Three proposed lower bounds for three attracting masses, 5, 7 and 9

In the 3D continuum (ħ = 1), three particles with masses 5, 7 and 9 have
H = p₁²/10 + p₂²/14 + p₃²/18 − 5/r₁₂ − 3/r₁₃ − 5/r₂₃.
E is the bottom of the spectrum at zero total momentum.
Test these claims.
(a) Give the pairs 4/7, 2/3 and 16/21 of their own relative kinetic energy, which divides their ground states by those numbers: E ≥ −(875/24)/(4/7) − (405/28)/(2/3) − (1575/32)/(16/21).
(b) Pair 23 has at least −1575/32, and particle 1, with reduced mass 80/21, is bound best when the pair is one point, so E ≥ −1575/32 − (80/21)·8²/2.
(c) With reduced masses 35/12, 45/14 and 63/16, no pair can lie below its own ground state, so E ≥ −875/24 − 405/28 − 1575/32.

Final and intermediate bounds are rounded outwards (lower ones down, upper ones up), with their coefficients rounded in the safe direction. Gaps come from the printed bounds.

1. A trial state. Any state's mean energy bounds E from above. Put r₁₂ = x + y, r₁₃ = x + z, r₂₃ = y + z, with volume r₁₂r₁₃r₂₃ dx dy dz. For the weight exp(−αx − βy − γz), let Π = αβγ. In units of 1/Π³, the overlap (the integral of 1) is 2(α + β + γ)(αβ + αγ + βγ) − 4Π, and the integral of 1/r₁₂ is 2α²β² + (α + β + γ)Π. By parts, ψ = e^(−F) has ⟨p²⟩ = ⟨∇²F⟩/2. Take ψ = exp(−5r₁₂/2 − 2r₁₃ − 7r₂₃/2).
ψ² has (α, β, γ) = (9, 12, 11), Π = 1188 and overlap 2·32·339 − 4·1188 = 16944. 1/r₁₂ gives 2·108² + 38016 = 61344, 1/r₁₃ gives 2·99² + 38016 = 57618 and 1/r₂₃ gives 2·132² + 38016 = 72864.
Then p₁² gives (5/2)·61344 + 2·57618 = 268596, p₂² gives (5/2)·61344 + (7/2)·72864 = 408384 and p₃² gives 2·57618 + (7/2)·72864 = 370260. The kinetic energy is 0.1·268596 + (1/14)·408384 + (1/18)·370260 = 2680996/35 and the net attraction is 5·61344 + 3·57618 + 5·72864 = 843894.
Multiplying the exponents by λ gives ⟨H⟩ ≤ 4.5208λ² − 49.804λ. At λ ≈ 5.508, E ≤ −49.804²/(4·4.5208) ≤ −137.1.

2. A bound that holds. Each of these momenta is conjugate to its pair's separation, and is squared using p₁ + p₂ + p₃ = 0:
k₁₂ = 2p₁/3 − p₂/3, k₁₂² = 2p₁²/3 + p₂²/3 − 2p₃²/9
k₁₃ = 2p₁/3 − p₃/3, k₁₃² = 2p₁²/3 − 2p₂²/9 + p₃²/3
k₂₃ = 0.46p₂ − 0.54p₃, k₂₃² = −0.2484p₁² + 0.46p₂² + 0.54p₃²
The kinetic energy is at least 0.116k₁₂² + 0.073k₁₃² + 0.105k₂₃², term by term:
p₁²: (2/3)·0.116 + (2/3)·0.073 − 0.2484·0.105 ≤ 0.1
p₂²: (1/3)·0.116 − (2/9)·0.073 + 0.46·0.105 ≤ 1/14
p₃²: −(2/9)·0.116 + (1/3)·0.073 + 0.54·0.105 ≤ 1/18
As ak² − g/r ≥ −g²/(4a), E ≥ −(25/0.116 + 9/0.073 + 25/0.105)/4 ≥ −144.3.

3. The claims.
(a) comes to −150.1 (rounded down), and is sound. At zero total momentum the pairs' kinetic energies add up to the total with the weights (mᵢ + mⱼ)/21, which are 4/7, 2/3 and 16/21.
(b) comes to −171.2 (rounded down), and is sound. In Jacobi coordinates the kinetic energy has no cross term, and at fixed r₂₃ the outer part can be shared as 5 : 3 between two atoms.
(c) comes to −100.2 (rounded down), and is false: the trial state lies at least 36.9 below it. At zero total momentum the pairs' kinetic energies add up to the total only with the weights (mᵢ + mⱼ)/21, which are 4/7, 2/3 and 16/21.

Result: −144.3 ≤ E ≤ −137.1. Relative to the trial state's total binding, 137.1, the gaps are 5.3% (shared kinetic energy), 9.5% (claim (a)) and 24.9% (claim (b)).